A donor with three different masses

The masses along x, y and z are 1, 5/3 and 4. In effective atomic units H = ½p_x² + 0.3p_y² + 0.125p_z² − 1/r. Enclose E, the lowest level with even parity under x → −x, even parity under y → −y and even parity under z → −z, in the 3D continuum.

Bounds are rounded outwards (lower ones down, upper ones up). Gaps and percentages come from the printed numbers.

Lowering every inverse mass to 0.25 leaves a Coulomb level with n = 1, so E ≥ −1/(2·0.25·1²) ≥ −2.0000. The kinetic energy contains 0.125(p_x² + p_y² + p_z²) and 0.175(p_x² + p_y²). Each can take part of the charge, as a Coulomb problem in 3 and 2 dimensions with n ≥ 1 and 1/2. Shares in the ratio 0.25 : 0.0875 give E ≥ −1/0.675 ≥ −1.4815. From above, the trial function e^(−λr) with nℓ, abs(m) = 1s, 0 has ⟨H⟩ = (37/120)λ² − λ, and λ = 1.6 gives E ≤ −0.8106.

To prove E ≥ ε, show that H − ε has no negative eigenvalue. For a share t of the kinetic energy, write H − ε = [t(p² + λ²)/2 − 1/r] + W. The bracket is diagonal in the Sturmians, which are Coulomb functions with the common exponent λ and ⟨1/r⟩ = 1. Its entries are tλn − 1, with n = radial nodes + ℓ + 1, so only the first few are negative. W is a sum of squares ‖Xψ‖². Projecting each Xψ on a few Sturmians can only lower it, and leaves a finite matrix (Bazley–Fox).

Take t = 0.25, λ = 2.85 and ε = −1.0154, so that W = 0.375p_x² + 0.175p_y² + 0.0000875. Drop the last term, which is positive. Let c₁ to c₈ be ψ's coefficients on (nℓ, abs(m)) = (1s, 0), (2s, 0), (3s, 0), (3d, 2), (3d, 0), (4s, 0), (4d, 2), (4d, 0). The bracket is nonnegative on all others, and on these it gives
  −0.2875c₁² + 0.425c₂² + 1.1375c₃² + 1.1375c₄² + 1.1375c₅² + 1.85c₆² + 1.85c₇² + 1.85c₈².
Projected on n ≤ 3, the term in p_x² adds
  0.3206(c₁ + (√2/3)c₂ − (√3/3)c₃ − √2 c₄ + (√6/3)c₅ − (1/3)c₆ − (√3/3)c₇ + (1/3)c₈)²
  + 0.3563(c₂ − (√2/2)c₆ − (√6/2)c₇ + (√2/2)c₈)².
The term in p_y² adds
  0.1496(c₁ + (√2/3)c₂ − (√3/3)c₃ + √2 c₄ + (√6/3)c₅ − (1/3)c₆ + (√3/3)c₇ + (1/3)c₈)²
  + 0.1663(c₂ − (√2/2)c₆ + (√6/2)c₇ + (√2/2)c₈)².
The sum has the diagonal 0.183, 1.05, 1.29, 2.08, 1.45, 2.16, 2.79, 2.16. Eliminating c₈ down to c₁ gives the pivots 2.16, 2.77, 2.11, 1.44, 2.00, 1.25, 0.861, 0.0069. With no negative pivots, E ≥ −1.0154.

Now every square is projected on n ≤ N + 1 and ℓ ≤ max ℓ + 1. The upper bound is Rayleigh–Ritz's on n ≤ N, with its own λ, and both are checked in interval arithmetic.
N | max ℓ | functions | λ | t | lower | upper | gap/binding | seconds, given λ
1 | 0 | 1 | 2.9 | 0.245 | −1.04 | −0.810 | 0.26 | 0.07
2 | 1 | 2 | 2.8 | 0.24 | −1.02 | −0.810 | 0.23 | 0.08
3 | 2 | 5 | 2.8 | 0.23 | −0.933 | −0.887 | 0.051 | 0.07
5 | 4 | 14 | 4 | 0.11 | −0.911 | −0.8971 | 0.015 | 0.09
7 | 6 | 30 | 4 | 0.11 | −0.9041 | −0.89868 | 0.0060 | 0.08
10 | 9 | 70 | 5 | 0.072 | −0.9012 | −0.89922 | 0.0022 | 0.1
14 | 10 | 154 | 6 | 0.049 | −0.89995 | −0.899321 | 7.0e-4 | 0.2
20 | 12 | 336 | 8 | 0.028 | −0.89953 | −0.899340 | 2.1e-4 | 0.3
28 | 15 | 672 | 10 | 0.017 | −0.899403 | −0.899343 | 6.7e-5 | 2
The binding energy obeys 0.899343 ≤ −E ≤ 0.899403, and relative gaps use its lower end. The earlier lower bounds fall short of the best upper one by 122% (heaviest mass), 65% (split charge) and 13% (the worked projection).

At N = 14 and ε = −0.89995, W = 0.4755p_x² + 0.2755p_y² + 0.1005p_z² + 0.01795. Without the term in p_x², the bound is −2.3; without p_y², the bound is −1.79; without p_z², the bound is −1.30.

Keeping only the lowest angular momenta, at N = 14 and the same λ, with t searched afresh:
max ℓ | its weight in ψ at N = 28 (uncertified) | lower | upper
0 | 0.94689 | −1.05 | −0.810
2 | 0.05049 | −0.9071 | −0.8921
4 | 0.00247 | −0.9004 | −0.89877
6 | 1.4e-4 | −0.89999 | −0.89927
8 | 9.0e-6 | −0.89996 | −0.899318

The best Ritz function's moments (uncertified), with the first trial's in brackets, are ⟨1/r⟩ ≈ 1.80 (1.60), ⟨x²⟩ ≈ 0.485 (0.391), ⟨y²⟩ ≈ 0.326 (0.391), ⟨z²⟩ ≈ 0.168 (0.391), ⟨p_x²⟩ ≈ 0.706 (0.853), ⟨p_y²⟩ ≈ 1.03 (0.853) and ⟨p_z²⟩ ≈ 1.91 (0.853).

Other levels, bounded the same way:
sector | level | lower | upper | level − E ≥ | ≤
even in x, even in y, odd in z | 1 | −0.29923 | −0.29921 | 0.60011 | 0.60020
even in x, odd in y, even in z | 1 | −0.21647 | −0.21646 | 0.68287 | 0.68295
even in x, odd in y, odd in z | 1 | −0.11870 | −0.11868 | 0.78064 | 0.78073

The sector's lowest level of H + gp_z² is concave in g, and its slope is the mean ⟨p_z²⟩. So the chords between lower bounds at ±g and E ≤ −0.899343 enclose that mean.
g | lower at g | lower at −g | mean ≥ | ≤
0.04 | −0.833670 | −0.992239 | 1.64 | 2.33
0.004 | −0.891889 | −0.907170 | 1.863 | 1.957
0.0004 | −0.898640 | −0.900164 | 1.75 | 2.06